Casimir bounds for Fe₈ as a sulfide-bridged doubly bridged double cubane

All 8 sites are Fe²⁺ (s = 2). H = Σ J Sᵢ·Sⱼ over 14 bonds (model values, cm⁻¹):
J = 150 on 1–3, 2–3, 3–6, 4–5, 6–7, 6–8
J = 50 on 1–2, 1–4, 2–4, 3–4, 5–6, 5–7, 5–8, 7–8
Bound E₀, the lowest of its 390,625 energies, by splitting H into solvable pieces.

Bounds are rounded outwards (lower ones down, upper ones up). Gaps, the slack and its shares come from the printed numbers.

If H is a sum of pieces, E₀ is at least the sum of their lowest eigenvalues. S(A) sums the spins on the sites A, so S(A)² = Σ s(s+1) + 2Σ Sᵢ·Sⱼ. Two such spins of sizes a and b, coupled to c (written a ⊗ b → c), have S(A)·S(B) = [c(c+1) − a(a+1) − b(b+1)]/2. Images are under the 8 symmetries generated by (7 8), (1 2) and (1 7)(2 8)(3 6)(4 5).

Minimizing each bond, E₀ ≥ −8×50×2×(2 + 1) − 6×150×2×(2 + 1) = −7800. That would need S₃·S(1,2,4,6) = −4×6 = −24, below its minimum −18.

A star is a site with some of its neighbours. A linear program shares the couplings among stars:
  50 S₄·S(1,2,3,5) ≥ −50×2×(8 + 1) = −900; likewise S₅·S(4,6,7,8)
  75 S₃·S(1,2,6) ≥ −75×2×(6 + 1) = −1050; likewise S₆·S(3,7,8)
  25 S₁·S(2,3) ≥ −25×2×(4 + 1) = −250; likewise S₂·S(1,3), S₇·S(6,8) and S₈·S(6,7)
  50 S₃·S(1,2) ≥ −50×2×(4 + 1) = −500; likewise S₆·S(7,8)
  50 S₄·S₅ ≥ −50×2×(2 + 1) = −300
Pairs in several pieces get their full J: 2×25 = 50 on 1–2; 75 + 50 + 25 = 150 on 1–3; 2×75 = 150 on 3–6; 3×50 = 150 on 4–5 (and pairs equivalent by symmetry). So E₀ ≥ −2×900 − 2×1050 − 4×250 − 2×500 − 300 = −6200. No weights do better: ⟨Sᵢ·Sⱼ⟩ = −5 on 1–2, 1–3, 2–3, 6–7, 6–8, 7–8; −4 on 1–4, 2–4, 3–4, 3–6, 5–6, 5–7, 5–8; −6 on 4–5 obeys all such inequalities at this energy. But it makes S(1,2,3,4)² = 24 + 2×(−3×5 − 3×4) = −30, below its minimum 0.

Adding triangles and tetrahedra:
  25 S(1,2,3,4)² ≥ 0; likewise S(5,6,7,8)²
  75 S₃·S(1,2,6) ≥ −75×2×(6 + 1) = −1050; likewise S₆·S(3,7,8)
  25 S₃·S(1,2) ≥ −25×2×(4 + 1) = −250; likewise S₆·S(7,8)
  150 S₄·S₅ ≥ −150×2×(2 + 1) = −900
Pairs in several pieces get their full J: 75 + 50 + 25 = 150 on 1–3; 2×75 = 150 on 3–6 (and pairs equivalent by symmetry). Subtract the squares' s(s+1) terms, 200×6 = 1200. So E₀ ≥ −2×1050 − 2×250 − 900 − 1200 = −4700. Bicliques such as S(1,2)·S(3,4) gain nothing.

S(A)², S(B)² and S(A)·S(B) commute, so mixed pieces are solvable too, bonded or not:
  50 S₄·S(1,2,3,5) + 10 S(1,2,3,5)² is least at 2 ⊗ 5 → 3: 50×(−12) + 10×30 = −300 [2 images]
  75 S₃·S(1,2,6) ≥ −75×2×(6 + 1) = −1050; likewise S₆·S(3,7,8)
  −20 S₄·S(6,7,8) + 10 S(6,7,8)² is least at 2 ⊗ 2 → 4: −20×4 + 10×6 = −20 [2 images]
  35 S₃·S(1,2) + 5 S(1,2)² is least at 2 ⊗ 4 → 2: 35×(−10) + 5×20 = −250 [2 images]
  50 S₄·S₅ ≥ −50×2×(2 + 1) = −300
Pairs in several pieces get their full J: 2×20 + 10 = 50 on 1–2; 75 + 35 + 2×20 = 150 on 1–3; 20 − 20 = 0 on 1–5, 3–5; 2×75 = 150 on 3–6; 3×50 = 150 on 4–5 (and pairs equivalent by symmetry). Subtract the squares' s(s+1) terms, 160×6 = 960. So E₀ ≥ −2×300 − 2×1050 − 2×20 − 2×250 − 300 − 960 = −4500.

Any state's mean energy bounds E₀ from above. A collinear state with 3, 4, 7, 8 down frustrates 1–2, 3–4, 5–6, 7–8 and gives −6×600 − 4×200 + 4×200 = −3600. In a coupled state Sᵢ acts as gᵢS(A) (projection theorem), with g = 1 at first. Joining A to B adds the energy K times the product S(A)·S(B), where K = Σ J gᵢgⱼ over the bonds between them:
  Align S(1,2,6) to 6: g = 1/3, inner bonds 50×4 = 200.
  Align S(4,7,8) to 6: g = 1/3, inner bonds 50×4 = 200.
  S(4,7,8) with S₅, 6 ⊗ 2 → 4: product (20 − 42 − 6)/2 = −14, K = 150×(1/3) + 2×50×(1/3) = 250/3, energy −3500/3; g scales by (42 − 14)/20 = 7/5 and −2/5.
  S(1,2,6) with S(4,5,7,8), 6 ⊗ 4 → 2: product (6 − 42 − 20)/2 = −28, K = 2×50×(1/3)×(7/15) + 50×(−2/5)×(1/3) + 2×150×(1/3)×(7/15) = 500/9, energy −14000/9; g scales by (42 − 28)/6 = 7/3 and −4/3.
  S(1,2,4…8) with S₃, 2 ⊗ 2 → 0: product (0 − 6 − 6)/2 = −6, K = 3×150×(7/9) + 50×(−28/45) = 2870/9, energy −5740/3.
So E₀ ≤ 2×200 − 3500/3 − 14000/9 − 5740/3 = −38120/9, with S = 0.

method | certified E₀ | relative gap to −4381.5
14 bonds | ≥ −7800.0 | 78%
+ 60 stars | ≥ −6200.0 | 42%
+ 10 triangles and tetrahedra | ≥ −4700.0 | 7.3%
+ 7 bicliques | ≥ −4700.0 | 7.3%
9 pieces as above | ≥ −4500.0 | 2.7%
SDP, ⟨O†O⟩ ≥ 0 for O linear in the spins (10 moments, <0.1 s) | ≥ −5400.1 | 23%
SDP, O quadratic (109 moments, <0.1 s) | ≥ −4386.7 | 0.12%
collinear | ≤ −3600.0 | 18%
coupled | ≤ −4235.5 | 3.3%
matrix-product state (25 multiplets kept, S = 0, 0.8 s) | ≤ −4381.5 | 0

Uncertified ⟨Sᵢ·Sⱼ⟩, averaged over images, in the matrix-product state (coupled state in brackets): 4.00 (4.00) on 1–2, −4.80 (−4.51) on 1–3, −3.96 (−4.51) on 1–4, 3.18 (3.73) on 3–4, −4.20 (−4.67) on 3–6, −5.31 (−4.67) on 4–5. The last split's slack, −4381.5 + 4500 = 118.5, divides among its pieces by how far their means in that state (from unrounded correlations) exceed their minima:
piece | mean | minimum | share with images
50 S₄·S₅ | −265.6 | −300 | 29%
75 S₃·S(1,2,6) | −1035.2 | −1050 | 25%
35 S₃·S(1,2) + 5 S(1,2)² | −236 | −250 | 24%
−20 S₄·S(6,7,8) + 10 S(6,7,8)² | −13.1 | −20 | 12%
50 S₄·S(1,2,3,5) + 10 S(1,2,3,5)² | −293.7 | −300 | 11%
Rounding makes the shares total 101%.